Bounding an observable with 2-RDM conditions: one C=C bond and one C–N σ bond of the cation C=C[NH+]=C with its H5–C1–C2–N dihedral at 180°

The cation C₃H₆N⁺ (SMILES C=C[NH+]=C, with its heavy atoms numbered from the left), with its H5–C1–C2–N dihedral at 180°. Bond lengths in Å: C1–C2 1.33; C2–N 1.39. We keep 6 electrons in 6 localized RHF/6-31G* orbitals, and freeze the other 24. Filled in the mean field: 1 = σ(C2–N), 2 = σ(C1–C2), 3 = π(C1–C2). Empty: 4 = π*(C1–C2), 5 = σ*(C2–N), 6 = σ*(C1–C2).

H = Σ h_pq E_pq + ½ Σ (pq|rs)(E_pq E_rs − δ_qr E_ps), where E_pq = a_p†a_q + b_p†b_q, and a and b annihilate up and down electrons. Our bounds are for this finite model, defined by these rounded integrals, with h_pq = h_qp, (pq|rs) = (qp|rs) = (rs|pq) and all others zero. Repulsion integrals under 8 were replaced by their mean field. All energies are in millihartree.
h11 = −3503, h22 = −3632, h33 = −2732, h44 = −2473, h55 = −2476, h66 = −2297, h12 = −118, h15 = −221, h16 = 56, h25 = −47, h26 = 182, h34 = 211, h56 = 64
(11|11) = 803, (11|22) = 400, (11|33) = 374, (11|44) = 377, (11|55) = 700, (11|66) = 405, (22|22) = 774, (22|33) = 517, (22|44) = 518, (22|55) = 466, (22|66) = 689, (33|33) = 447, (33|44) = 457, (33|55) = 409, (33|66) = 496, (44|44) = 499, (44|55) = 417, (44|66) = 525, (55|55) = 688, (55|66) = 470, (66|66) = 670
(12|12) = 10, (13|13) = 14, (14|14) = 12, (15|15) = 164, (16|16) = 13, (23|23) = 67, (24|24) = 24, (25|25) = 25, (26|26) = 143, (34|34) = 131, (35|35) = 17, (36|36) = 28, (45|45) = 22, (46|46) = 41, (56|56) = 29
(11|12) = 11, (11|15) = −66, (11|25) = 41, (11|26) = −81, (11|34) = −103, (11|56) = −11, (22|15) = 91, (22|16) = −22, (22|25) = −13, (22|56) = −11, (33|15) = 66, (33|16) = −10, (33|26) = −13, (33|34) = −16, (44|15) = 69, (44|16) = −9, (44|34) = 10, (55|12) = 10, (55|25) = 28, (55|26) = −102, (55|34) = −114, (66|15) = 94, (66|16) = −16, (66|25) = −12
(12|15) = 12, (12|16) = −8, (12|25) = 13, (12|26) = −9, (12|56) = −12, (13|14) = −12, (13|23) = 11, (13|35) = 13, (13|45) = −16, (14|23) = −12, (14|35) = −13, (14|45) = 15, (14|46) = −8, (15|26) = −33, (15|34) = −33, (16|25) = −10, (16|34) = −8, (16|56) = 16, (23|35) = 11, (23|45) = −15, (23|46) = 47, (24|36) = 26, (25|26) = −9, (25|34) = −9, (25|56) = −21, (26|34) = 104, (26|56) = −12, (34|56) = −12, (35|45) = −18, (45|46) = −10

We want two-sided bounds on A = E51, the one-electron density matrix element between σ(C2–N) and σ*(C2–N), in the lowest singlet. Which conditions matter for it? The variational 2-RDM (two-electron reduced density matrix) lower bound, or bootstrap, is a semidefinite program. Its unknowns are the one- and two-body moments (expectation values), and it minimizes ⟨H⟩ under conditions that the true state meets. The moments that it finds, the minimizer, need not be those of any state. They can be taken real, and averaged over spin rotations and the changes of orbitals' signs that leave H unchanged. We start with the sum rules ⟨N⟩ = 6, ⟨E_pq N⟩ = 6⟨E_pq⟩ and ⟨S²⟩ = 0, and with ⟨O†O⟩ ≥ 0 for every O that removes two electrons (the P condition), adds two (Q) or moves one (G). To bound A, we minimize ⟨A⟩ or ⟨−A⟩ instead, with the ceiling ⟨H⟩ ≤ −12789.07, which is just above the energy of multireference CISD (up to two electrons moved from 222000 or 220200). We build several such CI states with the help of the exact eigenvector, and pick one with a small error. At each step we try further conditions, going on to larger ones, up to a limit, if none gains much. We shortlist them by their results, and from that list keep the cheapest that narrows the range at least two thirds as much as the best. Tables also give the gain in the energy bound.

For orbital 1, say, α1 = a1†a1, β1 = b1†b1, α1′ = 1 − α1, n1 = E11, m1 = 2 − n1, S1 is its spin, and z1, s1 and d1 project on zero, single and double occupation. A configuration lists the number of electrons in each orbital. We compare with a trial state, here the lowest singlet eigenvector, at −12789.404. Its main configurations, with their weights rounded down, are 222000 95.5%, 220200 2.7%, 211101 0.75%, 022020 0.47%, 202002 0.24%, 121110 0.09%. Numbers are computed in floating point unless they are called proved. Proved bounds are rounded outwards. Unproved energies and gains can be off by 1 in their last digit, as we round them so that they add up. Working uses the printed numbers, an expectation value given without working uses the unrounded moments, and a 0 may be a small number rounded.

The trial state has ⟨A⟩ = 0.0066. Adding λA to H, made Hermitian, would change its energy by λ⟨A⟩ − ½χλ² to second order, with χ = 0.681 per hartree. So actual states with a small extra energy g can shift ⟨A⟩ by about √(2χg). P, Q and G bound the energy by −12792.948, which is g = 3.878 below the ceiling, and that suggests a range of ±0.0727. Diagonalizing H + λA for all λ shows that actual singlet states within that g shift it by −0.0729 and +0.0724 at most.

Step 1. The range is −0.0657 to 0.0794, a width of 0.1451. We always look at the end that is further from the trial state's value. Here that is the upper end, the minimizer of ⟨−A⟩. We show a few of the moments, rounded, in units of 10⁻⁴. We mostly pick ones that differ a lot from the trial state's, or that A or a test below depends on.
moment | meaning | trial state | minimizer
n5 | electrons in σ*(C2–N) | 117 | 169
m1n5 | holes in σ(C2–N) times electrons in σ*(C2–N) | 213 | 288
S1·S5 | spin correlation of σ(C2–N) and σ*(C2–N) | −3 | −29
S2·S4 | spin correlation of σ(C1–C2) and π*(C1–C2) | 19 | 26
E51 | an electron from σ(C2–N) to σ*(C2–N) | 66 | 794
E62² | a pair from σ(C1–C2) to σ*(C1–C2) | −1030 | −1143
E51n5 | an electron from σ(C2–N) to σ*(C2–N), times electrons in σ*(C2–N) | −5 | −65
Against the trial state, the minimizer changes the terms of H that move no electrons by +9.56. Among the others, it saves most on moving a pair from σ(C1–C2) to σ*(C1–C2) (−1.62), then a pair from π(C1–C2) to π*(C1–C2) (−1.61), then a pair from σ(C2–N) to σ*(C2–N) (−1.49).
With K = n4 + n5 + n6 electrons excited, ⟨K(K − 1)⟩/⟨K⟩ would be 1 for double excitations alone. It is 1.04 in the trial state and 1.22 in the minimizer, whose excitations come in larger bunches.

In the first two steps we search separately for broken equations ⟨[H, E_pq]⟩ = 0, and may reserve a numbered test for one of them, even if other kinds of test promise more. To find the other numbered tests, we scan thousands of simple inequalities at the minimizer, and pick a few that it breaks, favouring short ones with a large estimated gain.

(1) An eigenstate's energy doesn't change to first order when σ*(C2–N) is rotated into σ(C2–N), so ⟨[H, E15]⟩ = 0. We write out the commutator's largest terms, with the moments as plain numbers, and add the others last.
⟨[H, E15]⟩ = ⟨−1436 E51 − 66 E51² − 123 n4 + 119 m3 − 172 n6 + 169 m2 + 103 E43 + …⟩ = −1436(0.0794) − 66(−0.1499) − 123(0.0704) + 119(0.0705) − 172(0.015) + 169(0.0152) + 103(0.0237) + (−3.91) ≈ −105.87, which is impossible.

(2) The spin of π*(C1–C2) can couple to σ(C1–C2) only while that holds one electron, and S2·S4 is −¾ in a singlet and ¼ in a triplet. So S2·S4 ≤ ¼ s2.
⟨¼ s2 − S2·S4⟩ = ¼(72) − 26 = −8, which is impossible. The trial state gives 1.3.

Erdahl's T1 condition is ⟨O†O + OO†⟩ ≥ 0 for any sum O of products of three annihilators. The three-body terms cancel.
(3) This tests the amplitude for moving a pair from σ(C2–N) to σ(C1–C2) with the T1 operators u = a1b1a5, v = a2b2a5 and w = a3b3a5, writing (u,v) for ⟨u†v + vu†⟩.
(u,u) = ⟨α1β1α5 + α1′β1′α5′⟩ = ⟨α5 + α1′β1′ − α1′α5 − β1′α5⟩ = 84 + 60 − 82 − 62 = 0
(v,v) = ⟨α2β2α5 + α2′β2′α5′⟩ = ⟨α5 + α2′β2′ − α2′α5 − β2′α5⟩ = 84 + 40 − 11 − 13 = 100
(w,w) = ⟨α3β3α5 + α3′β3′α5′⟩ = ⟨α5 + α3′β3′ − α3′α5 − β3′α5⟩ = 84 + 310 − 17 − 17 = 360
(u,v) = ⟨a2†b2†b1a1⟩ = 21
(u,w) = ⟨a3†b3†b1a1⟩ = 32
(v,w) = ⟨a3†b3†b2a2⟩ = 13
For O = 13u − 2v − w, (O,O) = 169(0) + 4(100) + 360 − 52(21) − 26(32) + 4(13) = −1112, which is impossible. The trial state gives 410.

T2 is like T1, but for products of a creator followed by two annihilators. Three sets in braces give the orbitals for each of O's three factors. We can ask that a few orbitals have a positive reduced density matrix, with only the electron numbers and spins that the other orbitals can complete. Its higher moments are new unknowns, shared with any other condition on those orbitals. The Brillouin conditions are ⟨[H, E_pq]⟩ = 0, which holds in any eigenstate.
A condition's cost is its number of Lagrange multipliers: one for an equation or inequality, and r(r + 1)/2 for each spin block with r rows, which makes 2034 for P, Q and G.
To search for good orbitals for a type of condition, we estimate the gains of many choices for the end that we look at, solve with up to three of the most promising, and list the best for that end. Other candidates may just take the orbitals of a numbered test. In all we solve with 12 conditions, and list 6.
condition | cost | energy gain | least ⟨A⟩ | greatest ⟨A⟩ | width
(1) alone | 1 | 0.000 | −0.0044 | 0.0185 | 0.0229
density matrix of {2,4} | 15 | 0.067 | −0.0651 | 0.0788 | 0.1439
Brillouin conditions | 15 | 0.000 | 0.0017 | 0.0133 | 0.0116
T1 on {5}{1,2,3}{1,2,3} | 51 | 0.158 | −0.0648 | 0.0782 | 0.1430
T2 on {1,5}†{1,5}{3,4} | 172 | 0.776 | −0.0584 | 0.0719 | 0.1303
T1 on {1,2}{1,5,6}{2,5,6} | 181 | 0.742 | −0.0585 | 0.0722 | 0.1307
The Brillouin conditions close 0% of the energy gap, but 92% of the range. We keep (1) alone.

Step 2. We look at the upper end, the minimizer of ⟨−A⟩.
moment | meaning | trial state | minimizer
n5 | electrons in σ*(C2–N) | 117 | 192
z1 | σ(C2–N) empty | 50 | 88
E43 | an electron from π(C1–C2) to π*(C1–C2) | 151 | 673
E51 | an electron from σ(C2–N) to σ*(C2–N) | 66 | 185
E51² | a pair from σ(C2–N) to σ*(C2–N) | −1408 | −1782
⟨K(K − 1)⟩/⟨K⟩ is 1.26, against 1.04 in the trial state.

(4) An eigenstate's energy doesn't change to first order when π*(C1–C2) is rotated into π(C1–C2), so ⟨[H, E34]⟩ = 0.
⟨[H, E34]⟩ = ⟨−584 E43 − 26 E43² − 343 E62 + 210 n5 + 272 E43m3 − 194 m1 + 220 E43n4 + …⟩ = −584(0.0673) − 26(−0.3356) − 343(0.0153) + 210(0.0192) + 272(−0.0143) − 194(0.0183) + 220(−0.0143) + (−0.06) ≈ −42.44, which is impossible.

(5) This tests the amplitude for moving two electrons from σ(C2–N) and π*(C1–C2) to π(C1–C2) and σ*(C2–N) with the T2 operators u = b1†a1a5 and v = b3†a1a4.
(u,u) = ⟨α1β1′α5 + α1′β1α5′⟩ = ⟨α1′ − α1′β1′ − α1′α5 + β1′α5⟩ = 92 − 88 − 90 + 88 = 2
(v,v) = ⟨α1β3′α4 + α1′β3α4′⟩ = ⟨α1′ − α1′β3′ − α1′α4 + β3′α4⟩ = 92 − 27 − 21 + 312 = 356
(u,v) = ⟨−a5†b3†b1a4⟩ = −69
For O = 6u + v, (O,O) = 36(2) + 356 + 12(−69) = −400, which is impossible. The trial state gives 119.

T2′ extends T2 by letting each of its two squares add its own single annihilators, on any of the same orbitals, to O. Braces limit O to some orbitals.
We solve with 14 conditions, and list 7.
condition | cost | energy gain | least ⟨A⟩ | greatest ⟨A⟩ | width
(4) alone | 1 | 0.000 | −0.0019 | 0.0164 | 0.0183
(5) with any coefficients | 3 | 0.192 | −0.0043 | 0.0177 | 0.0220
Brillouin conditions | 15 | 0.000 | 0.0017 | 0.0133 | 0.0116
T1 on {1,2,5} | 37 | 0.236 | −0.0041 | 0.0182 | 0.0223
T2 on {1,2} | 39 | 0.000 | −0.0044 | 0.0185 | 0.0229
T2 on {1,3}†{1,3}{4,5} | 172 | 0.348 | −0.0042 | 0.0172 | 0.0214
T2′ on {1,3}†{1}{4,5,6} | 274 | 0.286 | −0.0042 | 0.0176 | 0.0218
We keep the Brillouin conditions.

Step 3. We look at the upper end, the minimizer of ⟨−A⟩.
moment | meaning | trial state | minimizer
d5 | σ*(C2–N) doubly occupied | 51 | 117
d6 | σ*(C1–C2) doubly occupied | 29 | 41
m1 | holes in σ(C2–N) | 115 | 242
E51 | an electron from σ(C2–N) to σ*(C2–N) | 66 | 133
E51² | a pair from σ(C2–N) to σ*(C2–N) | −1408 | −2053
⟨K(K − 1)⟩/⟨K⟩ is 1.35, against 1.04 in the trial state.

(6) The spin of σ*(C1–C2) can't pair fully with σ(C1–C2) and π*(C1–C2) at once. They have spin j ≤ 1, and its product with a spin ½ is at least −(j + 1)/2. So S6·(S2 + S4) ≥ −s6.
⟨s6 + S2·S6 + S4·S6⟩ = 75 + (−46) + (−45) = −16, which is impossible. The trial state gives 3.3.

(7) W = S4·S5 − S2·S5 vanishes unless σ*(C2–N) has an unpaired electron. If only orbital 4 has one too, W ≥ −¾, and if only 2 has, W ≥ −¼. If both have, W is 0 in the quartet and ±½√3 in the doublets. So, rounding down, W ≥ −⅞ s5.
⟨⅞ s5 + S4·S5 − S2·S5⟩ = ⅞(11) + (−16) − 6 ≈ −12.4, which is impossible. The trial state gives 5.8.

Doublet or quartet limits O to that spin. A triangle inequality says that the probabilities of an occupation pattern on three spin orbitals and of its opposite have a nonnegative sum.
We solve with 27 conditions, and list 10. From a long list like this one we also drop some at random, but never the best of all for that end.
condition | cost | energy gain | least ⟨A⟩ | greatest ⟨A⟩ | width
quartet T1 on {1,2,3,4,6} | 55 | 0.180 | 0.0018 | 0.0130 | 0.0112
(6) for every choice of orbitals | 60 | 0.236 | 0.0019 | 0.0131 | 0.0112
T2 on {1}†{3,4}{1,5,6} | 99 | 0.232 | 0.0017 | 0.0122 | 0.0105
density matrix of {1,4,5} | 105 | 0.250 | 0.0019 | 0.0129 | 0.0110
(7) for every choice of orbitals | 120 | 0.091 | 0.0018 | 0.0132 | 0.0114
all triangle inequalities | 440 | 0.074 | 0.0018 | 0.0132 | 0.0114
T2′ on {1,4,5} | 606 | 0.086 | 0.0018 | 0.0130 | 0.0112
T1 on {1,3,4,5,6} | 875 | 1.172 | 0.0023 | 0.0113 | 0.0090
T2 on {1,2,3,4,6}†{1,5}{1,5,6} | 940 | 0.822 | 0.0019 | 0.0117 | 0.0098
T2′ on {1,3,4,5}†{1,3}{4,5} | 956 | 0.868 | 0.0021 | 0.0119 | 0.0098
We keep T1 on {1,3,4,5,6}.

Step 4. We look at the upper end, the minimizer of ⟨−A⟩. The unit is now 10⁻⁵.
moment | meaning | trial state | minimizer
d6 | σ*(C1–C2) doubly occupied | 292 | 383
n5 | electrons in σ*(C2–N) | 1174 | 2173
z1 | σ(C2–N) empty | 502 | 967
E51 | an electron from σ(C2–N) to σ*(C2–N) | 660 | 1129
E51² | a pair from σ(C2–N) to σ*(C2–N) | −14079 | −19168
⟨K(K − 1)⟩/⟨K⟩ is 1.22, against 1.04 in the trial state.

(8) X = α1′ + α3′ − β1′ takes integer values, so X(X − 1) ≥ 0.
⟨½X(X − 1)⟩ = ⟨β1′ − α1′β1′ + α1′α3′ − β1′α3′⟩ = 1048 − 967 + 95 − 192 = −16, which is impossible. The trial state gives 27.4.

(9) W = 8 S2·S6 + 5 S4·S6 vanishes unless σ*(C1–C2) has an unpaired electron. If only orbital 2 has one too, W ≥ −6, and if only 4 has, W ≥ −15/4. If both have, W is 13/4 in the quartet and −27/4 or ¼ in the doublets. So W ≥ −(27/4) s6.
⟨(27/4) s6 + 8 S2·S6 + 5 S4·S6⟩ = (27/4)(744) + 8(−441) + 5(−370) = −356, which is impossible. The trial state gives 304.

We solve with 21 conditions, and list 10.
condition | cost | energy gain | least ⟨A⟩ | greatest ⟨A⟩ | width
(8) alone | 1 | 0.002 | 0.0023 | 0.0113 | 0.0090
density matrix of {2,4,6} | 105 | 0.225 | 0.0025 | 0.0111 | 0.0086
(9) for every choice of orbitals | 120 | 0.153 | 0.0025 | 0.0112 | 0.0087
doublet T1 on {1,2,5}{1,2,5}{1,5,6} | 153 | 0.557 | 0.0027 | 0.0107 | 0.0080
T1 on {1,2,5}{1,2,5}{2,5,6} | 163 | 0.557 | 0.0027 | 0.0107 | 0.0080
T2 on {1,5}†{1,5}{2,6} | 172 | 0.249 | 0.0025 | 0.0110 | 0.0085
T2 on {2,4,6} | 423 | 0.178 | 0.0025 | 0.0111 | 0.0086
T1 on {1,2,4,5,6} | 875 | 0.869 | 0.0030 | 0.0104 | 0.0074
quartet T2 on {1,3,4,5,6}†{1,4,5,6}{2,4,5,6} | 1275 | 0.790 | 0.0029 | 0.0103 | 0.0074
T1 on {1,2,3}{3,5,6}{2,3,4,5,6} | 1446 | 1.208 | 0.0033 | 0.0099 | 0.0066
We keep T1 on {1,2,4,5,6}.

Step 5. We look at the upper end, the minimizer of ⟨−A⟩.
moment | meaning | trial state | minimizer
d5 | σ*(C2–N) doubly occupied | 514 | 902
m1 | holes in σ(C2–N) | 1152 | 1980
n5 | electrons in σ*(C2–N) | 1174 | 2012
E51 | an electron from σ(C2–N) to σ*(C2–N) | 660 | 1044
E51² | a pair from σ(C2–N) to σ*(C2–N) | −14079 | −18492

(10) This tests the spins and occupations of σ(C1–C2), π*(C1–C2) and σ*(C1–C2) with the T2 operators u = b6†a2a6, v = b4†a2a4 and w = b5†a2a5.
(u,u) = ⟨α2α6β6′ + α2′α6′β6⟩ = ⟨α6 − α2′α6 + α2′β6 − α6β6⟩ = 743 − 673 + 375 − 363 = 82
(v,v) = ⟨α2α4β4′ + α2′α4′β4⟩ = ⟨α4 − α2′α4 + α2′β4 − α4β4⟩ = 3444 − 201 + 322 − 2986 = 579
(w,w) = ⟨α2α5β5′ + α2′α5′β5⟩ = ⟨α5 − α2′α5 + α2′β5 − α5β5⟩ = 1006 − 77 + 100 − 902 = 127
(u,v) = ⟨−a4†b6†b4a6⟩ = −219
(u,w) = ⟨−a5†b6†b5a6⟩ = −26
(v,w) = ⟨−a4†b5†b4a5⟩ = −82
For O = 2u + v + w, (O,O) = 4(82) + 579 + 127 + 4(−219) + 4(−26) + 2(−82) = −110, which is impossible. The trial state gives 46.

The stability condition is ⟨[O†, [H, O]]⟩ ≥ 0 for every combination O of the E_pq, which keeps N and S and so can't lower the energy.
We solve with 22 conditions, and list 10.
condition | cost | energy gain | least ⟨A⟩ | greatest ⟨A⟩ | width
(10) alone | 1 | 0.079 | 0.0031 | 0.0103 | 0.0072
(10) with any coefficients | 6 | 0.112 | 0.0031 | 0.0103 | 0.0072
density matrices of {1,3,6}, {2,3,6}, {3,4,6} and {3,5,6} | 420 | 0.094 | 0.0032 | 0.0103 | 0.0071
stability condition | 666 | 0.000 | 0.0030 | 0.0104 | 0.0074
density matrix of {1,2,3,6} | 860 | 0.346 | 0.0034 | 0.0099 | 0.0065
T2′ on {2,6}†{2,3,4,6}{2,3,4,6} | 898 | 0.142 | 0.0033 | 0.0103 | 0.0070
density matrices of {1,2,3,6} and {2,3,4,6} | 1720 | 0.616 | 0.0037 | 0.0096 | 0.0059
all of T1 | 2695 | 0.860 | 0.0040 | 0.0093 | 0.0053
T2 on {1,2,3,5,6}†{3,4}{1,2,3,4,6} | 3870 | 0.572 | 0.0037 | 0.0097 | 0.0060
T2′ on {1,2,3,4,5,6}†{1,2,4,5}{2,4,5,6} | 13155 | 1.034 | 0.0043 | 0.0089 | 0.0046
We keep all of T1.

Step 6. We look at the upper end, the minimizer of ⟨−A⟩. The unit is now 10⁻⁴.
moment | meaning | trial state | minimizer
m1 | holes in σ(C2–N) | 115 | 174
n5 | electrons in σ*(C2–N) | 117 | 175
E51 | an electron from σ(C2–N) to σ*(C2–N) | 66 | 93
E51² | a pair from σ(C2–N) to σ*(C2–N) | −1408 | −1736
E62E43 | electrons from σ(C1–C2) to σ*(C1–C2) and from π(C1–C2) to π*(C1–C2) | −1537 | −1582

We solve with 18 conditions, and list 8.
condition | cost | energy gain | least ⟨A⟩ | greatest ⟨A⟩ | width
stability condition | 666 | 0.000 | 0.0040 | 0.0093 | 0.0053
density matrix of {1,3,4,6} | 860 | 0.099 | 0.0042 | 0.0091 | 0.0049
T1 on {1,2,3,4,5} | 875 | 0.000 | 0.0040 | 0.0093 | 0.0053
T2′ on {4,5,6}†{1,2}{4,5,6} | 1252 | 0.071 | 0.0041 | 0.0092 | 0.0051
T2′ on {1,4,5,6}†{1,2,3}{1,2,3} | 1254 | 0.141 | 0.0042 | 0.0090 | 0.0048
doublet T2 on {4,5,6}†{2,3,4}{2,5,6} | 1326 | 0.029 | 0.0041 | 0.0092 | 0.0051
T2′ on {1,2,3,6} | 2928 | 0.068 | 0.0041 | 0.0092 | 0.0051
T2 on {2,3,4,5,6}†{2,3,4,5}{3,4,5,6} | 7945 | 0.116 | 0.0042 | 0.0091 | 0.0049
We keep the density matrix of {1,3,4,6}.

For comparison, we add whole conditions to P, Q and G in place of ours.
condition | cost | energy gap | width | width with the Brillouin conditions too
all of T1 | 2695 | 0.643 | 0.0729 | 0.0053
all of T2′ | 30201 | 0.066 | 0.0467 | 0.0032

For the conditions that we kept, the Lagrange multipliers write A and −A as constants plus terms with nonnegative expectation values (sum-of-squares certificates, too long to print). Rounding them and the trial state, checking in exact arithmetic and rounding the result outwards proves 0.0041 ≤ ⟨A⟩ ≤ 0.0092.